Which solvable potential comes closest to a Martin-type power law for bottom–charm mesons?

In the continuum in three dimensions, H = −0.4∇² + V(r), in GeV and GeV⁻¹, for a reduced mass of 1.25, with V(r) = 7r^(1/10) − 8. With n radial nodes, bound the levels (n = 2, ℓ = 1), (n = 3, ℓ = 0), (n = 0, ℓ = 6) and (n = 2, ℓ = 3) by pointwise comparison with solvable potentials. Errors, in brackets, are relative to the kinetic energy.

Bounds are rounded outwards (lower ones down, upper ones up). Errors and the gap come from the printed numbers.

Let U be V plus the centrifugal term. If U − W ≥ c everywhere, min–max puts each level above c plus W's level, and U − W ≤ c puts it below. Each c is proved in interval arithmetic, for rounded parameters. Only some of the forms tried are listed. On each side the last is the best, leaving aside any that barely improves on a simpler one. Errors are measured from the middle of the node count's interval.

For n = 2, ℓ = 1, U = 7r^(1/10) − 8 + 0.8/r², and a validated node count gives 0.6653 < E < 0.6654, with a kinetic energy near 0.413.
- The Coulomb form, W = 0.4[s(s − 1)/r² − b/r], has the level 0.4[−b²/(2n + 2s)²]. With s = 2 and b = 8.04: W = 0.8/r² − 3.216/r and U − W ≥ 0.8448, tightest at r ≈ 4.0. Adding 0.4[−(8.04/8)²] ≈ −0.4040 gives E ≥ 0.440 (55%).
- The Pöschl–Teller form, W = 0.4[α²s(s − 1)/sinh²(αr) − α²b(b + 1) sech²(αr)], has the level 0.4[−α²(b − s − 2n)²] if b > s + 2n. With α = 0.2, s = 1.58 and b = 9.15: W = 0.0146624/sinh²(0.2r) − 1.48596 sech²(0.2r) and U − W ≥ 0.8365, tightest at r ≈ 1.3 and 6.8. Adding 0.4[−(0.2·3.57)²] ≈ −0.2039 gives E ≥ 0.632 (8.1%).
- From below, the search found no gain from moving s away from 2 in the Coulomb form.
- The oscillator form, W = 0.4[s(s − 1)/r² + b²r²], has the level 0.4[b(4n + 2s + 1)]. With s = 2 and b = 0.162: W = 0.8/r² + 0.0104976r² and U − W ≤ −0.002, tightest at r ≈ 6.3. Adding 0.4[0.162·13] ≈ 0.8424 gives E ≤ 0.841 (43%).
- The trigonometric Rosen–Morse form, W = 0.4[s(s − 1)α²/sin²(αr) − bα cot(αr)], has the level 0.4[−b²/(2n + 2s)² + α²(n + s)²] inside a wall at π/α. With α = 0.2, s = 2.9 and b = 7.32: W = 0.08816/sin²(0.2r) − 0.5856 cot(0.2r) and U − W ≤ 0.5305, tightest at r ≈ 1.4 and 7.2. Adding 0.4[0.98² − (7.32/9.8)²] ≈ 0.1610 gives E ≤ 0.692 (6.5%).
- From above, the search found no gain from moving s away from 2 in the oscillator form.
The gap is 15%. This is how far the two best curves lie from U:
r | 0.95 | 3.1 | 6.5 | 8 | 9.6
probability inside r | 2% | 15% | 50% | 85% | 98%
Pöschl–Teller, below | 0.0464 | 0.0863 | 0.0008 | 0.0151 | 0.0699
trigonometric Rosen–Morse, above | 0.1067 | 0.0496 | 0.0030 | 0.0053 | 0.0583

For n = 3, ℓ = 0, U = 7r^(1/10) − 8, and a validated node count gives 0.7561 < E < 0.7562, with a kinetic energy near 0.417.
- Pöschl–Teller, with α = 0.23, s = 0.75 and b = 9.23: W = −0.0039675/sinh²(0.23r) − 1.997988564 sech²(0.23r) and U − W ≥ 0.7993, tightest at r ≈ 0.50 and 7.1. Adding 0.4[−(0.23·2.48)²] ≈ −0.1301 gives E ≥ 0.669 (21%).
- Oscillator, with s = 1 and b = 0.144: W = 0.0082944r² and U − W ≤ 0.0978, tightest at r ≈ 7.2. Adding 0.4[0.144·15] ≈ 0.8640 gives E ≤ 0.962 (49%).
- Trigonometric Rosen–Morse, with α = 0.21, s = 2 and b = 5.92: W = 0.03528/sin²(0.21r) − 0.49728 cot(0.21r) and U − W ≤ 0.5278, tightest at r ≈ 0.90 and 8.0. Adding 0.4[1.05² − (5.92/10)²] ≈ 0.3008 gives E ≤ 0.829 (17%).

For n = 0, ℓ = 6, U = 7r^(1/10) − 8 + 16.8/r², and a validated node count gives 0.930012 < E < 0.930013, with a kinetic energy near 0.425.
- Coulomb, with s = 7 and b = 14.4: W = 16.8/r² − 5.76/r and U − W ≥ 1.3261, tightest at r ≈ 6.8. Adding 0.4[−(14.4/14)²] ≈ −0.4232 gives E ≥ 0.902 (6.6%).
- Pöschl–Teller, with α = 0.1, s = 5.89 and b = 16.6: W = 0.1152084/sinh²(0.1r) − 1.16864 sech²(0.1r) and U − W ≥ 1.3872, tightest at r ≈ 9.2. Adding 0.4[−(0.1·10.71)²] ≈ −0.45882 gives E ≥ 0.9283 (0.40%).
- Oscillator, with s = 7 and b = 0.144: W = 16.8/r² + 0.0082944r² and U − W ≤ 0.0978, tightest at r ≈ 7.2. Adding 0.4[0.144·15] ≈ 0.8640 gives E ≤ 0.962 (7.5%).
- Trigonometric Rosen–Morse, with α = 0.11, s = 8.42 and b = 16.5: W = 0.302385776/sin²(0.11r) − 0.726 cot(0.11r) and U − W ≤ 0.971683, tightest at r ≈ 5.1 and 8.3. Adding 0.4[0.9262² − (16.5/16.84)²] ≈ −0.040872 gives E ≤ 0.93082 (0.19%).

For n = 2, ℓ = 3, U = 7r^(1/10) − 8 + 4.8/r², and a validated node count gives 0.9289 < E < 0.9290, with a kinetic energy near 0.425.
- Coulomb, with s = 4 and b = 12.3: W = 4.8/r² − 4.92/r and U − W ≥ 1.1934, tightest at r ≈ 5.9. Adding 0.4[−(12.3/12)²] ≈ −0.4203 gives E ≥ 0.773 (37%).
- Pöschl–Teller, with α = 0.13, s = 3.3 and b = 13.7: W = 0.0513084/sinh²(0.13r) − 1.3613964 sech²(0.13r) and U − W ≥ 1.1912, tightest at r ≈ 9.3. Adding 0.4[−(0.13·6.4)²] ≈ −0.2769 gives E ≥ 0.914 (3.5%).
- Oscillator, with s = 4 and b = 0.128: W = 4.8/r² + 0.0065536r² and U − W ≤ 0.1988, tightest at r ≈ 8.1. Adding 0.4[0.128·17] ≈ 0.8704 gives E ≤ 1.070 (33%).
- Trigonometric Rosen–Morse, with α = 0.13, s = 5.33 and b = 12.7: W = 0.156013364/sin²(0.13r) − 0.6604 cot(0.13r) and U − W ≤ 0.8761, tightest at r ≈ 9.6. Adding 0.4[0.9529² − (12.7/14.66)²] ≈ 0.0630 gives E ≤ 0.940 (2.6%).

By these comparisons, the step from (n = 2, ℓ = 1) up to (n = 3, ℓ = 0) is between −0.03 and 0.20, which leaves their order open.